Band gap of a local-pseudopotential model of compressed AlAs in the zincblende structure

The lattice is face-centred cubic (F4̄3m), with a = 5.49 Å. In conventional axes, a primitive cell has Al at (0, 0, 0), and As at (1/4, 1/4, 1/4). Reciprocal vectors G = (h, j, l) have integer entries that are all even or all odd, and a position τ has phase G·τ = 2π(hτ₁ + jτ₂ + lτ₃).

In eV, an electron has H = 4.99 |k + G|² + V, where |G|² = h² + j² + l², with no spin–orbit coupling and no cutoff on G. V(G) is the mean of w exp(−iG·τ) over the two atoms' positions τ. The model's form factors w vanish except at these G and their images under symmetry:

G | G² | w of Al | w of As
(1, 1, 1) | 3 | −2.07 | −4.1
(2, 0, 0) | 4 | −1.18 | −2.89
(2, 2, 0) | 8 | 0.62 | 0.48
(3, 1, 1) | 11 | 0.88 | 1.18

The lowest four bands Eₙ(k) are filled. Bound the gap Δ = min E₅(k) − max E₄(k) over the whole zone.

Bounds on V, |k| and the bands are rounded outwards (lower ones down, upper ones up), and scaled squared distances up. Unless stated otherwise, percentages and bounds on Δ come from the printed numbers.

Each species' structure factor gives the Fourier coefficients:

G | count | Σ exp(−iG·τ), Al | Σ exp(−iG·τ), As | V(G)
(1, 1, 1) | 8 | 1 | i | −1.035 − 2.05i
(2, 0, 0) | 6 | 1 | −1 | 0.855
(2, 2, 0) | 12 | 1 | 1 | 0.55
(3, 1, 1) | 24 | 1 | −i | 0.44 − 0.59i

With their counts, the sizes add up to about 47.8, and subdividing the cell proves V ≥ −18.3. Symmetry and time reversal leave 1/48 of the zone, a polyhedron with corners Γ = (0, 0, 0), L = (1/2, 1/2, 1/2), X = (1, 0, 0), U = (1, 1/4, 1/4), K = (3/4, 3/4, 0) and W = (1, 1/2, 0). There |k| ≤ 1.119, so beyond a cutoff H ≥ d(G) = 4.99(|G| − 1.119)² − 18.3. Once every d exceeds 15, the Ritz matrix minus Σ V|G⟩⟨G|V/(d − 15) over omitted waves (Schur) is a lower matrix, whose levels below 15 eV are lower bounds. Where a coarse search puts the edges, the two matrices give:

waves | next G² | least d | E₄ at Γ | E₅ at X
27 | 11 | 6 | ≤ 9.33, no lower bound | ≤ 11.67, no lower bound
59 | 16 | 23 | [8.71, 9.12] | [10.64, 11.24]
137 | 27 | 65 | [8.994, 9.018] | [11.080, 11.101]
283 | 43 | 129 | [9.00808, 9.00820] | [11.09006, 11.09030]

With 283 waves, the main points of the zone have these levels.

k | levels for V = 0 | lower bands, roughly | E₄ | E₅
Γ | 0, 14.97 (×8) | −3.2, 9.0, 9.0 | [9.00, 9.01] | [12.89, 12.90]
L | 3.74 (×2), 13.72 (×6) | −1.5, 2.9, 8.0 | [8.03, 8.04] | [11.89, 11.90]
X | 4.99 (×2), 9.98 (×4) | −0.7, 2.9, 6.6 | [6.56, 6.57] | [11.09, 11.10]
W | 6.24 (×4), 16.22 (×4) | −0.7, 3.2, 5.6 | [5.92, 5.93] | [14.11, 14.12]
U | 5.61 (×3), 10.60 (×2) | −0.8, 3.2, 5.3 | [6.96, 6.97] | [11.73, 11.74]

In between, H(k) − 4.99|k|² is affine in k. So on a tetrahedron, the top Ritz value in the centre's four valence states is convex, and its corner values bound E₄ from above. For E₅, add to the lower matrix a large multiple of the projector on the centre's four lowest states. That has rank four, so the least eigenvalue μ is still at most E₅. For any point c, μ − 4.99|k − c|² is concave in k, so its least value at the corners bounds the whole cell. With rounded entries, twelve tetrahedra give E₅ ≥ 10.46:

corners (worst 6 cells) | μ there | c | 4.99 × squared distance to c | least difference
(1/2, 1/8, 1/8), X, U, (1/2, 1/4, 0) | 12.26, 10.46, 11.52, 12.74 | X | 1.41, 0, 0.63, 1.56 | 10.46
(1/2, 0, 0), X, (1/2, 1/8, 1/8), (1/2, 1/4, 0) | 11.74, 10.50, 12.27, 12.75 | X | 1.25, 0, 1.41, 1.56 | 10.49
(1/2, 1/4, 0), L, U, W | 12.83, 10.80, 11.21, 13.61 | (0.7, 0.4, 0.4) | 1.12, 0.30, 0.68, 1.30 | 10.50
Γ, L, (1/2, 1/8, 1/8), (1/2, 1/4, 0) | 11.64, 11.32, 12.32, 12.76 | (0.27, 0.27, 0.27) | 1.10, 0.80, 0.48, 0.63 | 10.52
Γ, L, (3/8, 3/8, 0), (1/2, 1/4, 0) | 11.64, 11.32, 13.49, 12.93 | (0.27, 0.27, 0.27) | 1.10, 0.80, 0.48, 0.63 | 10.52
(1/2, 1/4, 0), L, K, W | 12.86, 10.79, 11.30, 13.57 | (0.59, 0.59, 0.32) | 1.13, 0.25, 0.77, 1.40 | 10.53

Conversely, E₄ ≥ 9.00808 at Γ and E₅ ≤ 11.0903 at X, so Δ ≤ 2.08222. The slack is the distance to that, as a share of its size. Now bisect the worst cell repeatedly, each half keeping its parent's bound if that is better. Here the corner values and distances aren't rounded.

tetrahedra | max E₄ ≤ | min E₅ ≥ | Δ ≥ | slack | time
3 + 3 | 13.40 | 9.65 | −3.75 | 280% | 0.5 s
12 + 12 | 10.68 | 10.46 | −0.22 | 111% | 2.6 s
50 + 50 | 9.15 | 11.00 | 1.85 | 11% | 11 s
200 + 200 | 9.0096 | 11.0895 | 2.0799 | 0.11% | 51 s

So 2.0799 ≤ Δ ≤ 2.08222 eV in this model. Before rounding, the cutoff's uncertainty in the two levels behind the upper bound makes up 15% of this interval. Discarding the cells whose bounds rule them out puts the maximum within 0.28 of Γ and the minimum within 0.13 of X, up to symmetry, so the gap is indirect. The direct gap at Γ is at least 12.8982 − 9.0082 = 3.89000.

Measured from E₄ at Γ, band 5 at three of these points depends on the form factors as follows.

w set to 0 at | L | X | U
no shell | [2.88, 2.90] | [2.08, 2.10] | [2.72, 2.74]
G² = 3 | [0.01, 0.02] | [−4.09, −4.08] | [−2.73, −2.72]
G² = 4 | [2.01, 2.03] | [0.79, 0.80] | [1.97, 1.98]
G² = 8 | [2.07, 2.08] | [1.84, 1.85] | [2.48, 2.49]
G² = 11 | [0.61, 0.62] | [0.25, 0.26] | [1.03, 1.04]